Using the spin of an open shell in a 2-RDM bound: 5 electrons in 6 orbitals of H₂N···H···BeH with H1 1.24 Å from N and 1.51 Å from Be

The reacting complex H₂N···H···BeH, with H1 1.24 Å from N and 1.51 Å from Be, in a straight line. Bond lengths in Å: N–H4 1.01. We keep 5 electrons in 6 delocalized ROHF/6-31G orbitals of the doublet, named by their main parts, and freeze the other 10. Filled in the mean field: 1 = σ(N–H4) + σ(N–H1–Be), 2 = σ(N–H4) − σ(N–H1–Be). Half filled: 3 = sp(N) − sp(Be). Empty: 4 = p(Be), 5 = σ*(N–H4), 6 = σ*(N–H1–Be).

H = Σ h_pq E_pq + ½ Σ (pq|rs)(E_pq E_rs − δ_qr E_ps), where E_pq = a_p†a_q + b_p†b_q, and a and b annihilate up and down electrons. Our bounds are for this finite model, defined by these rounded integrals, with h_pq = h_qp, (pq|rs) = (qp|rs) = (rs|pq) and all others zero. Repulsion integrals under 15 were replaced by their mean field. All energies are in millihartree.
h11 = −2754, h22 = −2322, h33 = −1694, h44 = −1019, h55 = −1640, h66 = −1390, h12 = −26, h13 = −198, h15 = −228, h16 = −26, h23 = 251, h25 = −90, h26 = −69, h35 = −47, h36 = −352, h56 = 17
(11|11) = 671, (11|22) = 487, (11|33) = 371, (11|44) = 190, (11|55) = 617, (11|66) = 426, (22|22) = 503, (22|33) = 396, (22|44) = 235, (22|55) = 443, (22|66) = 510, (33|33) = 392, (33|44) = 293, (33|55) = 326, (33|66) = 418, (44|44) = 366, (44|55) = 165, (44|66) = 281, (55|55) = 661, (55|66) = 350, (66|66) = 612
(12|12) = 99, (13|13) = 41, (15|15) = 126, (16|16) = 36, (23|23) = 88, (25|25) = 57, (26|26) = 109, (34|34) = 33, (36|36) = 79, (46|46) = 15
(11|12) = 73, (11|13) = 74, (11|15) = 65, (11|16) = 33, (11|23) = −100, (11|35) = 27, (11|36) = 119, (22|12) = −25, (22|13) = 35, (22|15) = 53, (22|16) = −21, (22|23) = −50, (22|25) = 41, (22|26) = 54, (22|36) = 89, (33|12) = −40, (33|13) = 22, (33|15) = 56, (33|25) = 31, (33|36) = 29, (44|12) = −37, (44|13) = −18, (44|23) = 59, (44|36) = −54, (55|12) = 115, (55|13) = 46, (55|15) = 15, (55|16) = 30, (55|23) = −110, (55|26) = −40, (55|35) = 20, (55|36) = 112, (55|56) = −15, (66|12) = −93, (66|13) = 31, (66|15) = 64, (66|16) = −46, (66|25) = 43, (66|26) = 121, (66|36) = 72
(12|15) = −19, (12|16) = 17, (12|23) = −32, (12|26) = −54, (13|15) = 34, (13|16) = 22, (13|23) = −38, (13|36) = 37, (15|16) = 17, (15|23) = −28, (15|25) = 71, (15|26) = −19, (15|36) = 38, (16|23) = −20, (16|26) = −48, (23|25) = −24, (23|26) = 43, (23|36) = −66, (24|34) = 15, (25|35) = −18, (25|36) = 26, (34|46) = −21

How cheaply can we narrow the window on the energy E of the lowest doublet, and how much comes from its spin alone? The variational 2-RDM (two-electron reduced density matrix) lower bound, or bootstrap, is a semidefinite program. Its unknowns are the one- and two-body moments (expectation values), and it minimizes ⟨H⟩ under conditions that the true state meets. The moments that it finds, the minimizer, need not be those of any state. They can be taken real, and averaged over spin rotations and the changes of orbitals' signs that leave H unchanged. For an open shell, averaging over rotations makes the program smaller but the bound weaker. We start with the sum rules ⟨N⟩ = 5, ⟨E_pq N⟩ = 5⟨E_pq⟩ and ⟨S²⟩ = ¾, and with ⟨O†O⟩ ≥ 0 for every O that removes two electrons (the P condition), adds two (Q) or moves one (G). Our plan from the start is to take the state with Sz = S in place of the average over rotations. In the first step we compare that with some cheap conditions, and then we set a target for the gap. At each later step we try further conditions, going on to larger ones, up to a limit, if none gains much. We shortlist them by their results, and from that list keep the cheapest that meets the target, or else the cheapest that gains at least nine tenths as much as the best.

For orbital 1, say, α1 = a1†a1, β1 = b1†b1, α1′ = 1 − α1, n1 = E11, m1 = 2 − n1, S1 is its spin, and s1 and d1 project on single and double occupation. A configuration lists the number of electrons in each orbital. The upper bound comes from a truncated configuration-interaction (CI) trial state, here CISD (up to two electrons moved from 221000), at −7557.38. Its main configurations, with their weights rounded down, are 221000 97.4%, 211001 0.69%, 201002 0.37%, 021020 0.34%, 111020 0.30%, 121001 0.15%. We build several such states with the help of full CI, which is affordable here, and pick one with a small error. Full CI also guides the search, by showing how much is left to gain. Numbers are computed in floating point unless they are called proved. Proved bounds are rounded outwards. Unproved energies and gains can be off by 1 in their last digit, as we round them so that they add up. Working uses the printed numbers, an expectation value given without working uses the unrounded moments, and a 0 may be a small number rounded.

Step 1. P, Q and G give −7565.31, which leaves a gap of 7.93. We show a few of the moments, rounded, in units of 10⁻⁴. We mostly pick ones that differ a lot from the trial state's, or that a test below depends on.
moment | meaning | trial state | minimizer
d6 | σ*(N–H1–Be) doubly occupied | 53 | 103
n4 | electrons in p(Be) | 5 | 76
m1m2 | holes in orbital 1 times holes in orbital 2 | 51 | 187
S2·S4 | spin correlation of orbital 2 and p(Be) | 0 | 11
S4·S5 | spin correlation of p(Be) and σ*(N–H4) | 0 | 10
S4·S6 | spin correlation of p(Be) and σ*(N–H1–Be) | 0 | 9
E62² | a pair from orbital 2 to σ*(N–H1–Be) | −1211 | −1498
Against the trial state, the minimizer changes the terms of H that move no electrons by +9.7. Among the others, it saves most on moving a pair from orbital 2 to σ*(N–H1–Be) (−3.1), then a pair from orbital 1 to σ*(N–H4) (−1.7), then two electrons from orbital 1 to orbital 3 and σ*(N–H4) (−1.6).

In this step we search separately for inequalities that involve the total spin, and reserve up to two numbered tests for them, even if other kinds of test promise more. To find the other numbered tests, we scan thousands of simple inequalities and equations at the minimizer, and pick a few that it breaks, favouring short ones with a large estimated gain.

(1) While p(Be) holds one electron, the other orbitals have spin 0 or 1, to make ½ in all. Then S4·S = ½(S² + S4² − (S − S4)²) is ¾ or −¼. So S4·S ≤ ¾ s4.
⟨S4·S⟩ = ⟨¾ s4 + S1·S4 + S2·S4 + S3·S4 + S4·S5 + S4·S6⟩ = ¾(59) + 4 + 11 + 3 + 10 + 9 ≈ 81
⟨¾ s4 − S4·S⟩ = ¾(59) − 81 ≈ −37, which is impossible. The trial state gives 0.

(2) Let T = S4 + S5, the spin of p(Be) and σ*(N–H4), and R = S − T. They must couple to spin ½, so T·S = ½(S² + T² − R²) is 0 if T² = 0, and otherwise has these ranges: T² = ¾, −¼ to ¾; T² = 2, −½ to 1. So T² − T·S ≥ 0.
⟨T·R⟩ = ⟨S1·S4 + S2·S4 + S3·S4 + S4·S6 + S1·S5 + S2·S5 + S3·S5 + S5·S6⟩ = 4 + 11 + 3 + 9 + (−7) + 7 + 1 + 7 = 35
With T·S = T² + T·R, ⟨T² − T·S⟩ = ⟨−T·R⟩ = −35, which is impossible. The trial state gives 9.9. Mixing in 35/44.9 ≈ 78% of the trial state would repair it, so alone it can close at most that much of the gap.

(3) W = 2 S3·S6 − S4·S6 vanishes unless σ*(N–H1–Be) has an unpaired electron. If only orbital 3 has one too, W ≥ −3/2, and if only 4 has, W ≥ −¼. If both have, W is ¼ in the quartet and −¼ ± ½√7 in the doublets. So, rounding down, W ≥ −(13/8) s6.
⟨(13/8) s6 + 2 S3·S6 − S4·S6⟩ = (13/8)(40) + 2(−53) − 9 = −50, which is impossible. The trial state gives 85. So alone it can close at most 50/135 ≈ 37% of the gap.

Erdahl's T1 condition is ⟨O†O + OO†⟩ ≥ 0 for any sum O of products of three annihilators. The three-body terms cancel. T2 is like T1, but for products of a creator followed by two annihilators. T2′ extends T2 by letting each of its two squares add its own single annihilators, on any of the same orbitals, to O. Braces limit O to some orbitals. Three sets in braces give the orbitals for each of O's three factors. Doublet or quartet limits O to that spin. We can ask that a few orbitals have a positive reduced density matrix, with only the electron numbers and spins that the other orbitals can complete. Its higher moments are new unknowns, shared with any other condition on those orbitals.
A condition's cost is its number of Lagrange multipliers: one for an equation or inequality, and r(r + 1)/2 for each spin block with r rows, which makes 2034 for P, Q and G. Its least eigenvalue is that of its matrix at the current minimizer, in the moments' units, with a row for each distinct product of operators. Its gain is the rise in the bound when we add it and solve again. A density matrix has a row for each allowed state. Higher moments are chosen to make the least eigenvalue as large as possible, even where kept conditions share them.
Instead of averaging over rotations, we can take the member |ψ⟩ of the multiplet with Sz = S. Its up and down moments are then separate unknowns, the sum rules say that N↑ − 3, N↓ − 2 and S₊ = Σ a_p†b_p annihilate it, and each block has one change in Sz instead of one spin.
To search for good orbitals for a type of condition, we estimate the gains of many choices, solve with up to three of the most promising, and list the best. Other candidates may just take the orbitals of a numbered test. In all we solve with 16 conditions, and list 11.
condition | cost | least eigenvalue | gain
(2) alone | 1 | – | 0.09
(3) alone | 1 | – | 0.09
(1) alone | 1 | – | 0.23
(1) for every choice of orbitals | 6 | – | 0.26
(2) for every choice of orbitals | 15 | – | 0.10
density matrix of {3,4,6} | 104 | −1.3 | 0.17
T1 on {1,2,3,6} | 220 | −39 | 1.34
quartet T2 on {1,2,3,5,6}†{1,3,6}{2,3,6} | 465 | −55 | 1.63
T2′ on {2,6}†{3,6}{1,2,3} | 520 | −41 | 1.10
doublet T2 on {1,2,6}†{3,6}{1,2,6} | 561 | −52 | 0.82
P, Q and G for Sz = S | 5772 | – | 5.06
Taking Sz = S gains most in this table, but we put a low cap on the others' cost. Adding all of T1 instead would gain 5.02 at a cost of 2695. As planned, we take Sz = S from now on, and the gap falls to 2.87. We set a target of 1.

Step 2.
moment | meaning | trial state | minimizer
d5 | σ*(N–H4) doubly occupied | 78 | 89
n4 | electrons in p(Be) | 5 | 36
α3 − β3 | spin density of orbital 3 | 9850 | 9813
α4 − β4 | spin density of p(Be) | 0 | 27
E51² | a pair from orbital 1 to σ*(N–H4) | −1168 | −1286

(4) This tests the amplitude for moving an electron from orbital 3 to σ*(N–H4) with the T2 operators u = b5†a1a5, v = b3†a1a5 and w = b5†a2a5, writing (u,v) for ⟨u†v + vu†⟩.
(u,u) = ⟨α1α5β5′ + α1′α5′β5⟩ = ⟨α5 − α1′α5 + α1′β5 − α5β5⟩ = 105 − 73 + 58 − 89 = 1
(v,v) = ⟨α1β3′α5 + α1′β3α5′⟩ = ⟨α5 + α1′β3 − α1′α5 − β3α5⟩ = 105 + 18 − 73 − 26 = 24
(w,w) = ⟨α2α5β5′ + α2′α5′β5⟩ = ⟨α5 − α2′α5 + α2′β5 − α5β5⟩ = 105 − 49 + 38 − 89 = 5
(u,v) = ⟨b5†b3α1′ − b5†b3α5⟩ = 15 − (−1) = 16
(u,w) = ⟨a2†a1α5 − a2†a1β5⟩ = −37 − (−36) = −1
(v,w) = ⟨−a1†b5†b3a2⟩ = 4
For O = 2u − v + w, (O,O) = 4(1) + 24 + 5 − 4(16) + 4(−1) − 2(4) = −43, which is impossible. The trial state gives 13.6. So alone it can close at most 43/56.6 ≈ 76% of the gap.

(5) In a doublet, the spins of orbital 3 and σ*(N–H1–Be) are correlated equally along every axis, since 3 S3z S6z − S3·S6 has spin 2, which can't couple ½ to ½.
⟨3 S3z S6z − S3·S6⟩ = ⟨½ α3α6 − ½ β3α6 − ½ α3β6 + a3†b6†b3a6 + ½ β3β6⟩ = ½(68) − ½(77) − ½(74) + 36 + ½(6) = −2.5, which is impossible.

Spin-resolved P, Q and G count only the part of O|ψ⟩ whose spin equals its Sz = M ≥ 0. With O′ = [S₊, O] and O″ = [S₊, O′], its squared norm is ⟨O†O⟩ − ⟨O′†O′⟩/(2M + 2) + ⟨O″†O″⟩/(2(2M + 2)(2M + 3)). The quadrupole sum rules say that all two-body operators of spin 2 have zero expectation in a doublet.
We solve with 16 conditions, and list 11.
condition | cost | least eigenvalue | gain
(4) alone | 1 | – | 0.05
T1 on {1,2,5} | 92 | −5.5 | 0.06
T2 on {1,2} | 116 | 9.0 | 0.00
quadrupole sum rules | 120 | – | 0.21
T2 on {3,5}†{5}{1,2} | 176 | −7.9 | 0.09
density matrix of {1,3,5} | 218 | – | 0.11
T2 on {3,5}†{5}{1,2,3} | 384 | −10 | 0.14
T1 on {1}{1,2,3}{3,5,6} | 410 | −13 | 0.29
spin-resolved P | 786 | −11 | 0.11
spin-resolved Q | 786 | −4.5 | 0.04
spin-resolved G | 3294 | −14 | 0.62
We keep spin-resolved G, and the gap falls to 2.25.

Step 3.
moment | meaning | trial state | minimizer
d5 | σ*(N–H4) doubly occupied | 78 | 88
n4 | electrons in p(Be) | 5 | 34
α3 − β3 | spin density of orbital 3 | 9850 | 9812
α4 − β4 | spin density of p(Be) | 0 | 25
E51² | a pair from orbital 1 to σ*(N–H4) | −1168 | −1272

(6) This tests the amplitude for moving an electron from orbital 3 to σ*(N–H4) with the T2 operators u = b5†a1a5, v = b3†a1a5 and w = b3†a2a5.
(u,u) = ⟨α1α5β5′ + α1′α5′β5⟩ = ⟨α5 − α1′α5 + α1′β5 − α5β5⟩ = 103 − 71 + 58 − 88 = 2
(v,v) = ⟨α1β3′α5 + α1′β3α5′⟩ = ⟨α5 + α1′β3 − α1′α5 − β3α5⟩ = 103 + 16 − 71 − 19 = 29
(w,w) = ⟨α2β3′α5 + α2′β3α5′⟩ = ⟨α5 + α2′β3 − α2′α5 − β3α5⟩ = 103 + 19 − 44 − 19 = 59
(u,v) = ⟨b5†b3α1′ − b5†b3α5⟩ = 13 − (−1) = 14
(u,w) = ⟨−a2†b5†b3a1⟩ = −15
(v,w) = ⟨−a2†a1β3 + a2†a1α5⟩ = −3 + (−38) = −41
For O = 5u − 3v − w, (O,O) = 25(2) + 9(29) + 59 − 30(14) − 10(−15) + 6(−41) = −146, which is impossible. The trial state gives 103. So alone it can close at most 146/249 ≈ 59% of the gap.

We solve with 20 conditions, and list 12. From a long list like this one we also drop some at random, but never the best of all.
condition | cost | least eigenvalue | gain
(6) alone | 1 | – | 0.03
T1 on {1,2,5} | 92 | −4.1 | 0.04
T2 on {2,3,5}†{1}{5} | 102 | −4.9 | 0.03
quadrupole sum rules | 120 | – | 0.21
density matrix of {1,3,5} | 218 | – | 0.09
T1 on {1,5}{2,5}{1,2,3} | 400 | −8.4 | 0.26
T1 on {1}{1,2,3}{3,5,6} | 410 | −7.8 | 0.18
T1 on {1,2,3,5} | 620 | −9.1 | 0.37
spin-resolved P | 786 | −3.4 | 0.03
spin-resolved Q | 786 | −1.3 | 0.02
T2 on {2,3,5}†{5}{1,2,5,6} | 1020 | −6.3 | 0.18
T1 on {1,5}{1,2,5}{2,3,5,6} | 1048 | −11 | 0.67
We keep T1 on {1,5}{1,2,5}{2,3,5,6}, and the gap falls to 1.58.

Step 4. The unit is now 10⁻⁵.
moment | meaning | trial state | minimizer
n4 | electrons in p(Be) | 53 | 270
m1n5 | holes in orbital 1 times electrons in σ*(N–H4) | 2202 | 2475
α3 − β3 | spin density of orbital 3 | 98496 | 98260
α4 − β4 | spin density of p(Be) | 0 | 122
E51² | a pair from orbital 1 to σ*(N–H4) | −11680 | −12266
Against the trial state, the minimizer changes the terms of H that move no electrons by +3.36. Among the others, it saves most on moving a pair from orbital 1 to σ*(N–H4) (−0.74), then a pair from orbital 2 to σ*(N–H1–Be) (−0.35), then two electrons from orbitals 1 and 3 to σ*(N–H4) and σ*(N–H1–Be) (−0.35).

(7) In a doublet, the spins of orbital 3 and p(Be) are correlated equally along every axis, since S3·S4 − 3 S3z S4z has spin 2, which can't couple ½ to ½.
⟨S3·S4 − 3 S3z S4z⟩ = ⟨−½ α3α4 + ½ β3α4 + ½ α3β4 − a3†b4†b3a4 − ½ β3β4⟩ = −½(45) + ½(12) + ½(7) − 4 − ½(6) = −20, which is impossible.

(8) This tests the amplitude for moving an electron from orbital 1 to orbital 2 with the T1 operators u = a1a4a5 and v = a2a4a5.
(u,u) = ⟨α1α4α5 + α1′α4′α5′⟩ = ⟨α1′ − α1′α4 − α1′α5 + α4α5⟩ = 808 − 51 − 661 + 19 = 115
(v,v) = ⟨α2α4α5 + α2′α4′α5′⟩ = ⟨α2′ − α2′α4 − α2′α5 + α4α5⟩ = 1016 − 73 − 400 + 19 = 562
(u,v) = ⟨−a2†a1 + a2†a1α4 + a2†a1α5⟩ = −(−116) + (−32) + (−398) = −314
For O = 2u + v, (O,O) = 4(115) + 562 + 4(−314) = −234, which is impossible. The trial state gives 52.

We solve with 21 conditions, and list 12.
condition | cost | least eigenvalue | gain
(8) with any coefficients | 3 | −47 | 0.06
T2 on {4,5} | 116 | −13 | 0.00
quadrupole sum rules | 120 | – | 0.13
density matrix of {2,3,6} | 218 | – | 0.04
T1 on {1,2,3,6} | 620 | −48 | 0.20
T1 on {1,2,3,5} | 620 | −43 | 0.02
spin-resolved P | 786 | −32 | 0.04
spin-resolved Q | 786 | −13 | 0.01
T1 on {2,3}{2,6}{1,2,5,6} | 812 | −63 | 0.23
T2 on {2,3,6}†{6}{1,2,3} | 846 | −40 | 0.02
T1 on {1,2}{1,2,5,6}{2,3,5,6} | 1650 | −74 | 0.43
T1 on {1,2,3,5,6} | 2660 | −108 | 0.65
The last addition has cut the gain of T1 on {1,2,3,5} from 0.37 to 0.02. We keep T1 on {1,2,3,5,6}, and the gap falls to 0.93.

That meets the target. All three spin-resolved conditions and the quadrupole sum rules, in place of our additions, would leave 1.99. Leaving out each addition in turn would lose 0.12, 0.00 and 0.65. So T1 on {1,5}{1,2,5}{2,3,5,6}, the costliest that the target can spare, could now be dropped, which would save 1048 and leave a gap of 0.93. For comparison, P, Q and G for Sz = S would leave 0.85 with all of T1 at a cost of 8610, or 0.53 with all of T2′ at a cost of 109632.

For the conditions that we kept, the Lagrange multipliers write H as a constant plus terms with nonnegative expectation values (a sum-of-squares certificate, too long to print). Rounding them and the trial state, checking in exact arithmetic and rounding the result outwards proves −7558.31 ≤ E ≤ −7557.38.
Evaluating the certificate in the trial state shows where the remaining gap is, rounded so as to add up: 0.15 in P, 0.03 in Q, 0.07 in G, 0.54 in spin-resolved G and 0.14 in T1 on {1,2,3,5,6}. The other condition has under 0.01. Full CI gives −7557.90, so 0.52 of the gap is the trial state's own error.